Classical Heisenberg spins on the Shastry–Sutherland lattice, with J₁, J₂, J₃, J₄ and J₇

The infinite Shastry–Sutherland lattice has sites (1,−2), (−2,−1), (2,1), (−1,2), repeated with periods (6,0) and (0,6), with metric R² = x² + y². Each site has a classical unit vector S in three dimensions, and H = Σ J Sᵢ·Sⱼ, counting each pair once, with couplings labelled by symmetry class.

class | R² | example | pairs per site
1 | 8 | (4,−1) to (2,1) | 1/2
2 | 10 | (2,1) to (−1,2) | 2
3 | 20 | (−2,−1) to (2,1) | 1
4 | 32 | (1,−2) to (5,2) | 1/2
7 | 58 | (−5,−2) to (2,1) | 2

Bound the ground-state energy per site, E₀, for (J₁, J₂, J₃, J₄, J₇) = (−5, −1, 1, 1, 1), (8, 6, 2, −1, −1), (−3, −1, 1, −2, −1) and (10, −4, −3, 4, 2).

Decimal bounds are rounded outwards (lower ones down, upper ones up). The field that saturates the spins is rounded up, and gaps come from the printed bounds.

The Luttinger–Tisza method relaxes |S| = 1 on every site to ⟨|S|²⟩ = 1 on average. The energy is then a quadratic form in Fourier modes, so E₀ ≥ min λ(k), where λ is the lowest eigenvalue of Λ = ½ Σ J e^(ik·r), summed over the separations r from one sublattice to another. Here k·r = ux + vy, and the sublattices are those of (2,1), (1,−2), (−1,2) and (−2,−1). The nonzero upper entries are
Λ₁₂ = Λ₃₄ = (1/2)J₂(e^(i(−u+3v)) + e^(i(−u−3v))) + (1/2)J₇(e^(i(−7u+3v)) + e^(i(−7u−3v)))
Λ₁₃ = Λ₂₄ = (1/2)J₂(e^(i(3u+v)) + e^(i(−3u+v))) + (1/2)J₇(e^(i(3u+7v)) + e^(i(−3u+7v)))
Λ₁₄ = (1/2)J₁ e^(i(2u−2v)) + (1/2)J₃(e^(i(2u+4v)) + e^(i(−4u−2v))) + (1/2)J₄ e^(i(−4u+4v))
Λ₂₃ = (1/2)J₁ e^(i(−2u−2v)) + (1/2)J₃(e^(i(4u−2v)) + e^(i(−2u+4v))) + (1/2)J₄ e^(i(4u+4v))

Symmetric points of the zone, with some exact eigenvalues, are:
k₁ = (0°, 0°): (J₁ − 4J₂ + 2J₃ + J₄ − 4J₇)/2, (−J₁ − 2J₃ − J₄)/2 (×2), (J₁ + 4J₂ + 2J₃ + J₄ + 4J₇)/2
k₂ = (30°, 0°)
k₃ = (30°, 30°): (J₁ − 2J₃ + J₄)/2 (×2), (2J₃ − J₁ − J₄)/2 (×2)

For (−5, −1, 1, 1, 1), in terms of each class's mean C = ⟨Sᵢ·Sⱼ⟩, the energy per site is E = −(5/2)C₁ − 2C₂ + C₃ + (1/2)C₄ + 2C₇ ≥ −8. A squared sum of the spins a, b, c, … of a cluster is never negative, and averaging it over the cluster's symmetry images constrains these means. Brackets give the classes of its pairs. Elaborate squares can do better than simple ones, but are listed only where they match the best bound from λ.
On the square a (1,−2), b (−2,−1), c (2,1), d (−1,2) [ab, ac, bd, cd in class 2; ad, bc in 3], ⟨|b + c − a − d|²⟩ = 4 − 8C₂ + 4C₃, so L₁ = 1 − 2C₂ + C₃ ≥ 0.
On the triangle a (1,−2), b (5,2), c (−2,5) [ab in 4; ac, bc in 7], ⟨|a + b + 2c|²⟩ = 6 + 2C₄ + 8C₇, so L₂ = 3 + C₄ + 4C₇ ≥ 0. So E + 5 = L₁ + (1/2)L₂ + (5/2)(1 − C₁) ≥ 0.
In floating point, λ = −1, −3.6056, −3 at the symmetric points. The least found is −4.6840, at k = (16.4°, 16.4°). A grid of N steps along each reciprocal period misses at most B(2π/N)²/8, where B sums bounds on Λ's second derivatives in those phases. With B = 16/3, the grids N = 8, 64, 8192 (refined only where needed, in interval arithmetic) have the least λ = −4.6438, −4.6820, −4.6840, and so prove E₀ ≥ −5.06, −4.6885, −4.6841. The eigenvector there would need |S|² = (0.73, 1.27, 1.27, 0.73) on the sublattices.
Coplanar spins at azimuth k·r + φ on the site at r (one φ for each sublattice), with k = (16.6°, 16.6°), φ = (0°, −36.6°, 36.6°, 0°), all at polar angle 90° (as whenever none is given), have C = (0.9965, 0.3866, −0.2246, 0.0506, −0.5741) and E ≤ −4.6119. Noncoplanar spins, optimized in the 32-site cell with periods (12,12), (12,−12) (directions not listed), have C = (0.98297, 0.42923, −0.12812, −0.23615, −0.53059) and E ≤ −4.6232. So −4.6841 ≤ E₀ ≤ −4.6232. Relative to the size of the upper bound, the gaps were 73% (bonds), 8.2% (squares) and 1.3% (Luttinger–Tisza). The lower bound used only ⟨|S|²⟩ = 1, so it holds for every mode. The uniform mode has eigenvalue −1, so at magnetization M, E ≥ −4.6841 + 3.6841M², and a field h ≥ 7.37, which adds −hM, saturates the spins.

For (8, 6, 2, −1, −1), E = 4C₁ + 12C₂ + 2C₃ − (1/2)C₄ − 2C₇ ≥ −41/2.
On (2,1), (−1,2), (1,4) [bc in 1; ab, ac in 2], L₃ = ⟨|a + b + c|²⟩ = 3 + 2C₁ + 4C₂ ≥ 0.
On the sites of L₁, ⟨|a + b + c + d|²⟩ = 4 + 8C₂ + 4C₃, so L₄ = 1 + 2C₂ + C₃ ≥ 0.
On a (1,−2), b (2,1), c (5,2), d (−2,5) [ab, bc in 2; ac, bd in 4; ad, cd in 7], L₅ = ⟨|a + b + c − 2d|²⟩ = 7 + 4C₂ − 2C₄ − 8C₇ ≥ 0. So E + 19/2 = (7/4)L₃ + 2L₄ + (1/4)L₅ + (1/2)(1 + C₁) ≥ 0.
Here λ = −11/2, −8.3217, −3/2 at the symmetric points. The least found is −8.3655, at k = (27.7°, 0°). With B = 9, the grids N = 8, 64, 8192 have the least λ = −8.3217, −8.3637, −8.36547, and so prove E₀ ≥ −9.02, −8.3746, −8.3655, in 0.1 s.
Coplanar spins with k = (27.7°, 0°), φ = (0°, 176°, 0°, 176°) have C = (−0.62388, −0.36534, −0.10221, 0.41945, 0.53587) and E ≤ −8.3654. So −8.3655 ≤ E₀ ≤ −8.3654. The gaps were 145% (bonds), 14% (squares) and 0.0012% (Luttinger–Tisza, all from the grid and rounding).

For (−3, −1, 1, −2, −1), E = −(3/2)C₁ − 2C₂ + C₃ − C₄ − 2C₇ ≥ −15/2. Better, E + 11/2 = L₁ + (3/2)(1 − C₁) + (1 − C₄) + 2(1 − C₇) ≥ 0.
Here λ = −11/2, −1/2, −7/2 at the symmetric points. The least found is −11/2, at k₁.
Collinear spins with k = (0°, 0°), φ = (0°, 0°, 0°, 0°) have C = (1, 1, 1, 1, 1) and E = −11/2. So E₀ = −11/2. The gaps were 36% (bonds) and 0 (squares).

For (10, −4, −3, 4, 2), E = 5C₁ − 8C₂ − 3C₃ + 2C₄ + 4C₇ ≥ −22.
On the sites of L₅, L₆ = ⟨|a − b + c + 2d|²⟩ = 7 − 4C₂ − 2C₄ + 8C₇ ≥ 0.
On a (1,−2), b (−4,1), c (2,1), d (−1,2), e (1,4) [de in 1; ac, bd, cd, ce in 2; ad in 3; ab, be in a further class 5, with R² = 34; ae, bc in a further class 6, with R² = 36], ⟨|2d + e − a − b − c|²⟩ = 8 + 4C₁ − 8C₂ − 4C₃, so L₇ = 2 + C₁ − 2C₂ − C₃ ≥ 0.
On the rhombus a (1,−2), b (4,−1), c (2,1), d (5,2) [bc in 1; ab, ac, bd, cd in 2; ad in 4], ⟨|b + c − a − d|²⟩ = 4 + 2C₁ − 8C₂ + 2C₄, so L₈ = 2 + C₁ − 4C₂ + C₄ ≥ 0.
On a (2,−5), b (−2,−1), c (2,1), d (−1,2), e (5,2) [bd, cd, ce in 2; bc in 3; ab in 4; ac, de in 6; ad, ae, be in 7], ⟨|a + 2b − c + d + e|²⟩ = 8 − 4C₃ + 4C₄ + 8C₇, so L₉ = 2 − C₃ + C₄ + 2C₇ ≥ 0. So E + 23/2 = (1/6)L₆ + (5/3)L₇ + L₈ + (4/3)L₉ + (7/3)(1 + C₁) ≥ 0.
Here λ = −4, −6.7082, −10 at the symmetric points. The least found is −10, at k₃. With B = 119/9, the grids N = 8, 64, 8192 each have the least λ = −10, and so prove E₀ ≥ −11.1, −10.016, −10.0001.
Coplanar spins with k = (30°, 30°), φ = (0°, 180°, 120°, 180°) have C = (−1, 0, 1, −1, 0) and E = −10. So −10.0001 ≤ E₀ ≤ −10. The gaps were 120% (bonds), 15% (squares) and 0.0010% (Luttinger–Tisza, all from the grid and rounding).